Order of two Bloch levels at Γ in a square lattice with plane group p4gm

A particle in the infinite continuum has H = −∇² + V, with

V = −4 C₁
C₁ = sin 4x sin y − sin x sin 4y

Lengths are in units of a/2π and energies of (2πħ/a)²/2m, for a square of side a. Reciprocal vectors G = (h, j) have integer entries, and |G|² = h² + j².

At Bloch vector k = (0, 0), sector A is even under (x, y) → (−x + π, y + π), and odd under (x + π, −y + π). Sector B is even under (−y + π, −x + π), and odd under (−x + π, y + π). Bound their lowest levels, E_A and E_B, and Δ = E_B − E_A.

Bounds are rounded outwards (lower ones down, upper ones up). Percentages, and bounds on Δ for this V, come from the printed numbers.

Term by term V ≥ −(4×2) = −8, and subdividing the cell proves V ≥ v = −7.43.

Sector A has symmetrized waves of kinetic energy 1, 2, 4, …, of which eight are needed.

function | kinetic energy t | mean square
f₁ = sin x | 1 | 1/2
f₂ = cos 3x sin y | 10 | 1/4
f₃ = sin 4y | 16 | 1/2
f₄ = cos 2x sin 4y | 20 | 1/4
f₅ = sin 4x cos 3y | 25 | 1/4
f₆ = cos 5x sin y | 26 | 1/4
f₇ = sin 4x cos 5y | 41 | 1/4
f₈ = sin x cos 8y | 65 | 1/4

C₁f₁ = (1/2) f₂ − (1/2) f₃ + (1/2) f₄ − (1/2) f₆
Vf₁ = −2 f₂ + 2 f₃ − 2 f₄ + 2 f₆
C₁f₃ = −(1/2) f₁ + (1/2) f₅ − (1/2) f₇ + (1/2) f₈
Vf₃ = 2 f₁ − 2 f₅ + 2 f₇ − 2 f₈

So f₁ has energy θ = 1, and squared couplings (after normalization) w₂ = 2²/2 = 2, w₃ = 2² = 4, w₄ = 2²/2 = 2 and w₆ = 2²/2 = 2. Orthogonal to f₁ and f₃, H ≥ t + v ≥ 2 − 7.43 = −5.43. So E = −5.44 is a lower bound if the Schur complement of H − E on f₁ and f₃ is nonnegative. Each other function lowers that by at most the product of its couplings over t + v − E, which leaves 1/2 × [[a, b], [b, c]], with
a = 6.44 − 2/8.01 − 2/18.01 − 2/24.01 ≥ 5.995
c = 21.44 − 2/23.01 − 2/39.01 − 2/63.01 ≥ 21.27
b = 2
As a > 0 and ac ≥ b², E_A ≥ −5.44. From above, f₁ + u f₃ has energy (1 + 4 u + 16 u²)/(1 + u²), and u = −0.13 gives E_A ≤ 0.74.

Sector B starts at t = 1, 2, 5, …, of which eleven are needed.

function | t | mean square
g₁ = cos x − cos y | 1 | 1
g₂ = cos 2x cos y − cos x cos 2y | 5 | 1/2
g₃ = sin 3x sin y + sin x sin 3y | 10 | 1/2
g₄ = cos 3x cos 2y − cos 2x cos 3y | 13 | 1/2
g₅ = sin 4x sin 2y + sin 2x sin 4y | 20 | 1/2
g₆ = cos 4x cos 3y − cos 3x cos 4y | 25 | 1/2
g₇ = sin 5x sin y + sin x sin 5y | 26 | 1/2
g₈ = cos 5x cos 2y − cos 2x cos 5y | 29 | 1/2
g₉ = cos 5x cos 4y − cos 4x cos 5y | 41 | 1/2
g₁₀ = cos 7x − cos 7y | 49 | 1
g₁₁ = cos 7x cos 2y − cos 2x cos 7y | 53 | 1/2

C₁g₁ = (1/2) g₃ − (1/2) g₅ + (1/2) g₇
Vg₁ = −2 g₃ + 2 g₅ − 2 g₇
C₁g₃ = (1/4) g₁ + (1/4) g₂ + (1/4) g₄ + (1/4) g₆ − (1/4) g₈ + (1/4) g₉ − (1/4) g₁₀ + (1/4) g₁₁
Vg₃ = −g₁ − g₂ − g₄ − g₆ + g₈ − g₉ + g₁₀ − g₁₁

Here θ = 1, and w₃ = 2²/2 = 2, w₅ = 2²/2 = 2 and w₇ = 2²/2 = 2. Keeping g₁ and g₃, with E = −5.44 below 2 − 7.43:
a = 6.44 − 2/18.01 − 2/24.01 ≥ 6.245
c = 7.72 − 0.5/3.01 − 0.5/11.01 − 0.5/23.01 − 0.5/27.01 − 0.5/39.01 − 1/47.01 − 0.5/51.01 ≥ 7.424
b = −1
As a > 0 and ac ≥ b², E_B ≥ −5.44. From above, g₁ + u g₃ has energy (1 − 2 u + 5 u²)/(1 + 0.5 u²), and u = 0.22 gives E_B ≤ 0.79.

So far −6.18 ≤ Δ ≤ 6.23, which leaves the order open. Now let P project on a sector's n functions of least kinetic energy, listed above or not. Ritz's upper bound ignores the rest. Schur's lower bound keeps the couplings to them, but lowers V to −7.43 among them. Aronszajn's lowers W = V + 7.43 ≥ 0 to WP(PWP)⁻¹PW, and also bounds the second level, which Temple's inequality needs.

sector | n | Ritz (upper) | Schur | Aronszajn | Temple | (upper − best lower)/splitting | time
A | 1 | 1.00 | −5.44 | −5.44 | no bound | 2561% | 3 ms
A | 3 | 1.00 | −2.75 | −2.48 | no bound | 1384% | 4 ms
A | 7 | 1.00 | −0.45 | −0.23 | −80.22 | 489% | 4 ms
A | 17 | 0.42 | 0.28 | 0.29 | −2.30 | 52% | 5 ms
A | 40 | 0.3250 | 0.3225 | 0.3226 | 0.2038 | 0.95% | 7 ms
A | 89 | 0.3228538 | 0.3228517 | 0.3228517 | 0.3226296 | 0.00084% | 19 ms
B | 1 | 1.00 | −5.44 | −5.44 | no bound | 2561% | 3 ms
B | 3 | 1.00 | −0.54 | −0.15 | no bound | 457% | 3 ms
B | 7 | 0.78 | 0.47 | 0.49 | −19.26 | 115% | 4 ms
B | 16 | 0.5780 | 0.5737 | 0.5738 | 0.2008 | 1.7% | 5 ms
B | 36 | 0.574324 | 0.574270 | 0.574271 | 0.565651 | 0.021% | 6 ms
B | 80 | 0.57427513 | 0.57427512 | 0.57427512 | 0.57427495 | 4.0×10⁻⁶% | 14 ms

Hence 0.25142132 ≤ Δ ≤ 0.25142343, and A is lower. Among all the levels at this k (uncertified), E_A is shared by bands 2 and 3 and E_B is band 4.

First-order perturbation theory gives Δ = 0, missing the splitting. Second order gives 1 − 2/9 − 4/15 − 2/19 − 2/25 ≈ 0.32585 for A, which is provably too high, by about 1.2% of |Δ|. For B it gives 1 − 2/9 − 2/19 − 2/25 ≈ 0.59251, which is provably too high, by about 7.3% of |Δ|.

With λV in place of V, the two unrounded second-order sums predict Δ ≈ 0.2667 λ².

λ | predicted | certified Δ
−1 | 0.267 | [0.251, 0.252]
0.25 | 0.0167 | [0.0166, 0.0167]
0.5 | 0.0667 | [0.0660, 0.0661]
1 | 0.267 | [0.251, 0.252]
2 | 1.07 | [0.168, 0.169]
4 | 4.27 | [0.00523, 0.00524]